Ground-state bootstrap of an anharmonic well in a magnetic field

A spinless particle of unit mass and charge moves in ℝ², with ħ = 1, in a uniform field B = 4 across the plane. H = ½(p − A)² + V, with A = ½B(−y, x) and
  V = 0.5x² + x⁴ − 2y² + y⁴ + 0.5x²y + 0.25x²y².
Bound the ground energy E₀ on both sides.

Bounds, including those on V and trial energies, are rounded outwards (lower ones down, upper ones up). Widths, growth factors and percentages come from the printed numbers, and keep two significant digits.

Expanded,
  H = 0.5p_x² + 0.5p_y² − 2xp_y + 2yp_x + x⁴ + 0.25x²y² + y⁴ + 0.5x²y + 2.5x².
Means are averaged over the symmetry x → −x with complex conjugation. The equations of motion are
  i[H, x] = p_x + 2y
  i[H, y] = p_y − 2x
  i[H, p_x] = 2p_y − 4x³ − 0.5xy² − xy − 5x
  i[H, p_y] = −2p_x − 0.5x²y − 4y³ − 0.5x²
and stationarity gives
  O = x: ⟨p_x⟩ + 2⟨y⟩ = 0
  O = p_y: −2⟨p_x⟩ − 0.5⟨x²y⟩ − 4⟨y³⟩ − 0.5⟨x²⟩ = 0
  O = xy: ⟨xp_y⟩ + ⟨yp_x⟩ − 2⟨x²⟩ + 2⟨y²⟩ = 0
  O = xp_x: ⟨p_x²⟩ + 2⟨xp_y⟩ + 2⟨yp_x⟩ − 4⟨x⁴⟩ − 0.5⟨x²y²⟩ − ⟨x²y⟩ − 5⟨x²⟩ = 0
  O = yp_y: ⟨p_y²⟩ − 2⟨xp_y⟩ − 2⟨yp_x⟩ − 0.5⟨x²y²⟩ − 4⟨y⁴⟩ − 0.5⟨x²y⟩ = 0
No operator lowers the ground energy, so ⟨O†[H, O]⟩ ≥ 0:
  O = x − iy: −⟨xp_y⟩ + ⟨yp_x⟩ + 2⟨x²⟩ + 2⟨y²⟩ + 1 ≥ 0
  O = p_x + ip_y: −2⟨p_x²⟩ − 2⟨p_y²⟩ + 4⟨x³p_y⟩ − 0.5⟨x²yp_x⟩ + 0.5⟨xy²p_y⟩ − 4⟨y³p_x⟩ − 0.5⟨x²p_x⟩ + ⟨xyp_y⟩ + 5⟨xp_y⟩ + 6.25⟨x²⟩ + 6.25⟨y²⟩ + 0.5⟨y⟩ + 2.5 ≥ 0
  O = p_x − ip_y: 2⟨p_x²⟩ + 2⟨p_y²⟩ − 4⟨x³p_y⟩ + 0.5⟨x²yp_x⟩ − 0.5⟨xy²p_y⟩ + 4⟨y³p_x⟩ + 0.5⟨x²p_x⟩ − ⟨xyp_y⟩ − 5⟨xp_y⟩ + 6.25⟨x²⟩ + 6.25⟨y²⟩ + 0.5⟨y⟩ + 2.5 ≥ 0
  O = p_x − ix: −⟨p_x²⟩ + 2⟨xp_y⟩ − 2⟨yp_x⟩ − 4⟨x⁴⟩ − 0.5⟨x²y²⟩ − ⟨x²y⟩ + ⟨x²⟩ + 0.25⟨y²⟩ + 0.5⟨y⟩ + 3 ≥ 0
  O = p_y − iy: −⟨p_y²⟩ + 2⟨xp_y⟩ − 2⟨yp_x⟩ − 0.5⟨x²y²⟩ − 4⟨y⁴⟩ − 0.5⟨x²y⟩ + 0.25⟨x²⟩ + 6⟨y²⟩ + 0.5 ≥ 0
Products of x and p are Weyl-ordered.

The lowest Landau level and V ≥ −1.001, which a sum of squares proves, give E₀ ≥ 0.999. With mixed moments, H equals 1.04 + v†Gv, where the positive pivots of G's Gaussian elimination show that it is a sum of squares:
  v = (ip_y, p_x, y², x², y, ix, 1), G = [0.5, 0.454, −0.035, 0.249, 0.983, −1, 0.001; 0.454, 0.5, 0, 0, 1, −1.2, 0; −0.035, 0, 1, 0.125, 0, −0.039, −1.04; 0.249, 0, 0.125, 1, 0.25, 0.275, −0.27; 0.983, 1, 0, 0.25, 2.08, −2.33, −0.035; −1, −1.2, −0.039, 0.275, −2.33, 3.04, 0.001; 0.001, 0, −1.04, −0.27, −0.035, 0.001, 1.143], pivots ≈ 0.50, 0.088, 0.99, 0.24, 0.011, 0.059, 0.041
So E₀ ≥ 1.04.

By themselves, squares O†O with O above weight 2 add nothing, since their leading terms can't cancel. They count in the rows that impose both ⟨O†O⟩ ≥ 0 and ⟨O†[H, O]⟩ ≥ 0. The weights are 1 for x and y and 2 for each momentum. The table has the least and greatest ⟨H⟩ that the constraints allow, for all O up to a weight, from exactly checked semidefinite duals. The width between them is relative to E₀ − min V ≈ 2.73.

constraints | free moments | lower | upper | width | seconds
squares only | 16 | 1.11 | none | — | 0.02
both, weight 2 | 13 | 1.11 | 2.00 | 0.33 | 0.05
both, weight 3 | 27 | 1.692 | 1.89 | 0.073 | 0.1
both, weight 4 | 43 | 1.72928 | 1.786 | 0.021 | 0.5
both, weight 5 | 70 | 1.7296863 | 1.7308 | 4.1×10⁻⁴ | 3
both, weight 6 | 99 | 1.72969173 | 1.72969221 | 1.8×10⁻⁷ | 17

A trial state with 46 oscillator states a mode gives E₀ ≤ 1.72969177. With constraints left out at weight 5, each bound's distance from the opposite end of the best interval, [1.72969173, 1.72969177], grows by the factor in brackets:

restriction | lower | upper
momenta appear in no product | 1.58 (×27000) | 1.92 (×170)
no product of two momenta | 1.7285 (×220) | 1.809 (×72)
no O above weight 2 mixes variables | 1.7224 (×1300) | 1.84 (×100)
⟨O†[H, O]⟩ ≥ 0 only to weight 4, stationarity kept | 1.72928 (×75) | 1.786 (×51)
⟨O†O⟩ only to weight 4 | 1.729648 (×8.0) | 1.7369 (×6.5)

With ⟨H⟩ at most the trial state's energy, the constraints bound other means, beside uncertified values.

mean of | certified at weight 5 | an optimum with squares only
L = xp_y − yp_x | [0.76738, 0.76776] | 1.33
x² + y² | [0.78633, 0.78648] | 1.13
y | [−0.49857, −0.49780] | −0.0092
x² − y² | [−0.44646, −0.44638] | −0.86
(x² + y²)² | [1.05394, 1.05424] | 1.28

The trial states (x + iy)ᵐ exp(−(x² + y²)/4v) have energies
  m = 0: 0.25/v + 2.5v + 6.25v² ≤ 1.989 at v = 0.22
  m = 1: 0.5/v − 2 + 5v + 18.75v² ≤ 2.250 at v = 0.2
At B = 0, weight 5 and a trial state put the ground energy in [0.696217, 0.696223], so the diamagnetic shift is in [1.03346873, 1.03347477]. Keeping the zero-field state adds B²⟨x² + y²⟩/8 ≈ 1.658, which is 60% above the shift's upper bound. In other fields, at weight 5:

B | E₀ | ⟨xp_y − yp_x⟩
2 | [1.007627, 1.007715] | [0.1959, 0.1962]
6 | [2.557, 2.575] | [1.866, 1.921]
8 | [3.43, 3.55] | [2.62, 2.96]